Zero-point energy of HCaF with the exact kinetic energy

In HCaF, let ρ₁ and ρ₂ be the vectors from the central Ca to H and F, in units of 2.036 and 1.991 Å, and θ the angle between them. Put uᵢ = 1/|ρᵢ|, zᵢ = 1 − uᵢ and d = cos θ + 0.787. With the commonest isotopes and the centre of mass removed, in cm⁻¹,

H = −4.035∇₁² − 0.2238∇₂² − (0.319∇₁ + 0.3262∇₂)² + V₁ + V₂ + (4.035u₁² + 0.2238u₂²)(1390d² − 470d³) + W,
V₁ = 99500z₁² − 8600z₁³ + 10000z₁⁶,
V₂ = 243000z₂² − 244000z₂³ + 4000000z₂⁶,
W = 25000z₁z₂ + 11000z₁u₁d + 14000z₂u₁d.

The potential was fitted to B3LYP/def2-TZVPP gradients near equilibrium, except for the sixth powers, which were added to keep each Vᵢ above most of its quadratic term. The rounded numbers define H. Bound the lowest of its levels E₀ ≤ E₁ ≤ … with zero angular momentum. All claims are about this model, not about experiment.

Bounds, including any figure marked "at least", are rounded outwards (lower ones down, upper ones up), and the coefficients of inequalities in the safe direction. Gaps and percentages come from the printed bounds.

Three steps lead to a solvable operator below H. The term with the sum of gradients is the central Ca atom's kinetic energy, which is nonnegative and is dropped. By Sturm's theorem V₁ ≥ 95600z₁² and V₂ ≥ 197000z₂². And completing squares, 25000z₁z₂ ≥ −5060z₁² − 30900z₂², 11000z₁u₁d ≥ −35700z₁² − 210·4.035u₁²d² and 14000z₂u₁d ≥ −57900z₂² − 210·4.035u₁²d²; the bend on the other bond is lowered by the same 420d², to match.

At zero angular momentum ψ depends only on the lengths ρᵢ and on c = cos θ, and on ρ₁ρ₂ψ each −∇ᵢ² acts as −∂²/∂ρᵢ² + uᵢ²L², with L² = −∂_c(1 − c²)∂_c. What is left therefore separates, since both bonds see the same angular operator L² + 970d² − 470d³. Its lowest levels λ are at least 16.76, 48.21 and 81.47, as found in Legendre polynomials with the potential among high degrees replaced by its minimum.

Each bond is then a Kratzer problem k(−∂²/∂ρ² + λu²) + Dz², with levels D(1 − g/n²) for g = D/k and n = v + ½ + √(g + λ + ¼), v = 0, 1, …. For Ca–H, k = 4.035 and D = 95600 − 5060 − 35700 = 54840, so g ≈ 13591.1 and the lowest has n − √g ≈ 0.572931 and an energy of at least 535.06. For Ca–F, k = 0.2238 and D = 197000 − 30900 − 57900 = 108200, so g ≈ 483467 and the lowest has n − √g ≈ 0.512232 and an energy of at least 159.24. Adding the two bonds' energies at the same λ, for quanta (v₁, v₂, angular), gives E₀ ≥ 694.3 from (0, 0, 0), E₁ ≥ 826.01 from (0, 0, 1), E₂ ≥ 964.67 from (0, 0, 2) and E₃ ≥ 1004.17 from (0, 1, 0) (100 ms).

That bound on E₀ is 311 under the best upper bound below, or 31% of E₀. In the best trial state below (uncertified), the central atom's kinetic energy accounts for 55 of it, the lowered stretching curves for 39 and the cross terms for 192; the other 25 is gained by relaxing the state.

Temple's inequality needs a bound on E₁ above E₀ ≈ 1005.8, and 826.01 is below it. Call the separable operator H₀. The levels of H₀ + t(H − H₀) rise with t, so a lower bound at one t holds at all larger t, and for H. If at some t a level's Ritz value is under the known bound on the next, Lehmann's method bounds that level and all lower ones from below. Starting from the separable state (0, 1, 1), with 520 functions (33 s):

t | known | Ritz value of the level beneath, at this t | new bounds
0.2 | E₄ ≥ 1135.85 | 1124.2 | E₃ ≥ 1124.1
0.4 | E₃ ≥ 1124.1 | 1118.1 | E₂ ≥ 1118
0.84 | E₂ ≥ 1118 | 1111.0 | E₁ ≥ 1110.9

Now take ρ₁^155.2 exp(−155ρ₁) ρ₂^858.8 exp(−858ρ₂) (1 − cos θ)^10 times a polynomial in ρ₁, ρ₂ and cos θ. All integrals are rational multiples of its norm (4.3 s). The Ritz energy ε is an upper bound, and with E₁ ≥ 1110.9 and the variance σ², Temple's lower bound is ε − σ²/(1110.9 − ε), provided that the denominator is positive.

degree | functions | ε | σ² | Temple's bound | gap/E₀
0 | 1 | 1074.3 | 27790 | 315.0 | 75%
2 | 10 | 1011.2 | 5745 | 953.5 | 5.7%
4 | 35 | 1007 | 1601 | 991 | 1.6%
6 | 84 | 1005.9 | 240.4 | 1003.5 | 0.24%
8 | 165 | 1005.764 | 8.799 | 1005.679 | 0.0085%
10 | 286 | 1005.761 | 1.596 | 1005.745 | 0.0016%

So 1005.745 ≤ E₀ ≤ 1005.761 for HCaF. The harmonic frequencies of this H are 1282.5, 567.7 and 194.3, and half their sum, 1022.25, is too high by at least 16. The best state has ⟨z₁⟩ = 0.00890, ⟨z₂⟩ = 0.00242 and ⟨d⟩ = −0.029, uncertified.

Gaps and ratios use the printed bounds unless stated. Intermediate decimals and uncertified values are each rounded from full precision, but the half sum and the gain from relaxing use the printed ones. The final lower bound is the row of degree 10.